Ground-state conditions on ⟨X⟩ for the transverse-field Ising ferromagnet on the hyperhoneycomb lattice, J = (−1, −1), h = 2

Spins 1/2 with Pauli matrices X, Y, Z sit on the infinite hyperhoneycomb lattice (the three-coordinated net (10,3)-b). Its 3D cell has four sites (A1 to A4), and A2(0,1,0) is A2 shifted by (0,1,0) cells. Each cell's six bonds form two symmetry classes:
class 1, J₁ = −1: A1–A4, A2–A3 (making dimers)
class 2, J₂ = −1: A1–A2, A1–A2(0,1,0), A3–A4(0,0,−1), A3–A4(1,0,−1) (making chains)
H = Σ J ZᵢZⱼ − h Σ Xᵢ counts each bond once, with h = 2. Bound x, the mean of ⟨X⟩ over the sites, from both sides, for every periodic state that has the least energy per site, e.

Bounds and ranges are rounded outwards (lower ends down, upper ends up). Widths and percentages come from the printed numbers.

Let z₁, z₂ be the means of ⟨ZZ⟩ over each class and x that of ⟨X⟩ over the sites. Then e = −0.5 z₁ − z₂ − 2x. A ground state is stationary, ⟨[H, O]⟩ = 0 for any local O. It is also stable, ⟨P†[H, P]⟩ ≥ 0, as no local operator P can lower its energy (Bratteli–Kishimoto–Robinson). Both conditions are linear in the state, so they survive averaging over symmetries.

Call A1 site 0 and its neighbours A4, A2, A2(0,1,0) sites 1 to 3. Then
  [H, Z₀]/2i = 2Y₀
  [H, Y₀]/2i = −2Z₀ + X₀Z₁ + X₀Z₂ + X₀Z₃
For P = aZ₀ + ibY₀, stability reads a²(2x) + 2ab(2) + b²(2x + z₁ + 2z₂) ≥ 0 for all real a and b. So x > 0 and, since |⟨ZZ⟩| ≤ 1, the determinant gives 2x² + 3x ≥ 2. That alone proves x ≥ 0.500.
Stationarity of Y₀Z₁, with equivalent strings merged, is
  x + 2⟨Y₀Y₁⟩ − 2z₁ + 2⟨X₀Z₁Z₂⟩ = 0.

Any state bounds e from above. These repeat a unit along the given cell vectors, perhaps with commuting or disjoint gates on top, so that interval arithmetic can evaluate them on the infinite lattice.
optimized unit | repeated by | e ≤
four unentangled spins | (1,0,0) (0,1,0) (0,0,1) | −2.1666
four spins with 6 commuting gates exp(−iθSᶻSᶻ), one a bond, in local axes | (1,0,0) (0,1,0) (0,0,1) | −2.2052
one 16-site cluster | (2,1,−2) (1,1,0) (1,−1,0) | −2.1919
one 16-site cluster joined by four 4-site gates | (2,1,−2) (1,1,0) (1,−1,0) | −2.2105

The matrix ⟨P†Q⟩ over any list of operators is positive semidefinite in every state. A ground state averaged over symmetries keeps its energy, so entries can be equated under translations and 16 point operations, and many vanish or coincide by spin symmetries and time reversal. Optimizing over the remaining entries, or moments, is a semidefinite program, whose dual certificate is verified in interval arithmetic. The list is centred on A1, with 1 included, and reach is the sum of an operator's sites' distances from the centre, in bonds. This positivity uses X, Y, Z to reach 3 (66); H's own bond strings to reach 7 (45); other Pauli strings on bonds to reach 3 (72); products of spins two steps apart to reach 2 (81). Stability uses X, Y, Z to reach 3 (66); bond strings to reach 1 (27). The equations come from those short products O of two listed operators whose commutator needs no new moment. Each row minimizes and maximizes x, and also e where no trial energy is assumed.
row | constraints | moments | equations | x | width, of the possible 2 | e | seconds for x
1 | positivity, and e at most the unentangled state's | 1300 | 0 | 0.544 to 0.962 | 21% | ≥ −2.2277 | 3
2 | positivity, and e at most the best trial state's | 1300 | 0 | 0.655 to 0.894 | 12% | ≥ −2.2277 | 2
3 | positivity and stationarity, with no trial state | 1300 | 61 | −0.905 to 0.905 | 91% | −2.2272 to 2.2272 | 2
4 | row 3, and stability for P on one site | 1300 | 61 | 0.654 to 0.905 | 13% | −2.2272 to −2.0206 | 3
5 | row 3, and stability for sums of one-site operators | 1367 | 90 | 0.688 to 0.904 | 11% | −2.2258 to −2.1220 | 6
6 | row 5, with bond strings in those sums | 1497 | 138 | 0.748 to 0.902 | 7.7% | −2.2258 to −2.1857 | 7
7 | row 6 without stationarity | 1497 | 0 | 0.739 to 0.908 | 8.5% | −2.2276 to −2.1811 | 6
8 | row 6, and e at most the best trial state's | 1497 | 138 | 0.748 to 0.859 | 5.6% | ≥ −2.2258 | 6
9 | row 8 with longer lists | 3156 | 333 | 0.754 to 0.841 | 4.4% | ≥ −2.2199 | 46

Row 9 takes X, Y, Z to reach 4 (138); three-spin products to reach 2 (81) for positivity and X, Y, Z to reach 4 (138) for stability. The trial energy alone (row 2) leaves a window of 0.239, stability and stationarity alone (row 6) leave 0.154, and together (row 8) they leave 0.111. With no wavefunction at all, the conditions prove e ≤ −2.1857, which beats the unentangled state but not the best one.

The rows' certificates aren't printed. Row 9 gives the best lower bound on e, and a trial state the best upper one. So −2.2199 ≤ e ≤ −2.2105, which is 0.0439 to 0.0533 below the unentangled state's −2.1666. Quantum Monte Carlo on 1024 sites at temperature 1/10 gives an uncertified −2.2118 ± 0.0004.
The result is 0.754 ≤ x ≤ 0.841, from row 9. The unentangled state has 0.667, which is ruled out, and the best trial state has 0.762. Row 8 also bounds other symmetry-averaged means:
mean | proved range
z₁ | 0.325 to 0.481
z₂ | 0.328 to 0.481
ZZ on A1–A3 (2 steps apart) | 0.187 to 0.411
ZZ on A1–A1(0,1,0) (2 steps apart) | 0.179 to 0.413
ZZ on A1–A4(1,0,0) (3 steps apart) | 0.128 to 0.403
ZZ on A1–A4(0,0,−1) (3 steps apart) | 0.135 to 0.400

At other fields, row 6 needs no trial state to give:
h | x | e | width of e's range, relative to its lower end
0.5 | 0.167 to 0.604 | −1.5419 to −0.8058 | 48%
1 | 0.343 to 0.751 | −1.6703 to −1.2773 | 24%
1.5 | 0.534 to 0.843 | −1.8941 to −1.7297 | 8.7%
2.5 | 0.913 to 0.937 | −2.6583 to −2.6521 | 0.23%
3 | 0.952 to 0.957 | −3.1285 to −3.1272 | 0.042%
4 | 0.975 to 0.976 | −4.0950 to −4.0948 | 0.0049%